A two-dimensional donor at the focus of a hard ellipse

Let r₁ and r₂ be the distances from z = −1.5 and z = 1.5 on the axis. An electron is kept to r₁ + r₂ < 4.5, with ψ = 0 on the boundary and H = −½∇² − 1/r₂, in effective atomic units. Enclose E, the lowest level that is odd in y, in the continuum (y, z) plane.

Bounds are rounded outwards (lower ones down, upper ones up), as are the least and greatest ratios before they are added. Gaps come from the printed numbers.

Removing the wall gives E ≥ −2/9. The disc of radius 0.75 about the nucleus fits inside, so a local-energy bound in it gives E ≤ 10.27. The disc of radius 3.75 contains the cavity, so a local-energy bound in it gives E ≥ −0.0801.

With ξ, η = (r₁ ± r₂)/3 and ψ = y f(ξ)g(η), 2r₁r₂(H − ε)ψ/ψ = α(ξ) + β(η), where
  αf = (1 − ξ²)f″ − 3ξf′ − (4.5εξ² + 3ξ)f,
  βg = (η² − 1)g″ + 3ηg′ + (4.5εη² − 3η)g.
For positive f and g that vanish at the wall, min α + min β ≥ 0 proves E ≥ ε, and max α + max β ≤ 0 proves E ≤ ε, since (H − ε)ψ/ψ then has one sign (Barta). Put ξ = 1 + ½t in f and η = 1 − 2t in g, with derivatives in t from now on. When a quotient's numerator and denominator are expanded in t^j(1 − t)^(n − j), it is a weighted mean of the ratios of their coefficients.

At ε = 1.4:
  αf = −(4t + t²)f″ − (6 + 3t)f′ − (9.3 + 7.8t + 1.575t²)f, and a finite α needs f″(1) = −(9/5)f′(1),
  f = (1 − t)(20 − 11t + t²) = 20 − 31t + 12t² − t³,
  α = (−14.7t + 30t² + 9.525t³ − 1.575t⁴)/(20 − 11t + t²),
  with ratios 0/20 ≈ 0.0000, −14.7/69 ≈ −0.2130, −14.1/88 ≈ −0.1602, 25.425/49 ≈ 0.5189, 23.25/10 ≈ 2.3250.
  βg = −(t − t²)g″ − (1.5 − 3t)g′ + (3.3 − 19.2t + 25.2t²)g,
  g = 3 + 5t − 8t² − 2t³ + 3t⁴,
  β = (2.4 + 13.9t − 89.8t² + 189t³ − 81.3t⁴ − 108t⁵ + 75.6t⁶)/(3 + 5t − 8t² − 2t³ + 3t⁴),
  with ratios 2.4/3 ≈ 0.8000, 28.3/23 ≈ 1.2304, 15.7/62 ≈ 0.2532, 16.8/76 ≈ 0.2211, 121.9/44 ≈ 2.7705, 21.1/11 ≈ 1.9182, 1.8/1 ≈ 1.8000.
Since −0.214 + 0.221 > 0, E ≥ 1.4.

At ε = 1.8:
  αf = −(4t + t²)f″ − (6 + 3t)f′ − (11.1 + 9.6t + 2.025t²)f,
  f = (1 − t)(39 − 18t − 3t² + 2t³) = 39 − 57t + 15t² + 5t³ − 2t⁴,
  α = (−90.9 + 38.4t + (81/8)t² − 4.95t³ − 13.125t⁴ − 4.05t⁵)/(39 − 18t − 3t² + 2t³),
  with ratios −90.9/39 ≈ −2.331, −416.1/177 ≈ −2.351, −745.275/315 ≈ −2.366, −653.175/275 ≈ −2.375, −293.55/118 ≈ −2.488, −64.5/20 ≈ −3.225.
  βg = −(t − t²)g″ − (1.5 − 3t)g′ + (5.1 − 26.4t + 32.4t²)g,
  g = 4 + 9t − 9t² − 24t³ + 30t⁴ − 9t⁵,
  β = (6.9 + 12.3t + 26.1t² − 493.2t³ + 1462.5t⁴ − 1930.5t⁵ + 1209.6t⁶ − 291.6t⁷)/(4 + 9t − 9t² − 24t³ + 30t⁴ − 9t⁵),
  with ratios 6.9/4 ≈ 1.725, 60.6/37 ≈ 1.638, 244.8/129 ≈ 1.898, 63.3/206 ≈ 0.307, 238.2/164 ≈ 1.452, 88.2/66 ≈ 1.336, 15.9/13 ≈ 1.223, 2.1/1 ≈ 2.100.
Since −2.33 + 2.10 < 0, E ≤ 1.8.

Polynomials fitted to flatten α and β do better, and are checked exactly. Numerical solutions guide the fits and each ε. The ranges are taken at ε ≈ E, and gaps are relative to the rise 1.82 above the free level.
degree | range of α | range of β | lower | upper | relative gap | seconds
2 | 4.7 | 3.7 | 1.1 | 3.0 | 1.0 | 0.1
3 | 0.77 | 0.89 | 1.45 | 1.90 | 0.25 | 0.2
4 | 0.070 | 0.43 | 1.55 | 1.67 | 0.066 | 0.2
6 | 2.6e-4 | 0.022 | 1.5949 | 1.5995 | 0.0025 | 0.1
8 | 5.2e-7 | 6.2e-4 | 1.59704 | 1.59718 | 7.7e-5 | 0.2
11 | 4.8e-12 | 2.9e-7 | 1.597112423 | 1.597112482 | 3.2e-8 | 0.2
α and β approach the separation constants −1.166 and 1.166 (uncertified).

Scaling the wall and both foci together:
focus's z | lower | upper
1.05 | 3.73092 | 3.73093
1.35 | 2.06926 | 2.06927
1.5 | 1.59711 | 1.59712
2.1 | 0.64135 | 0.64136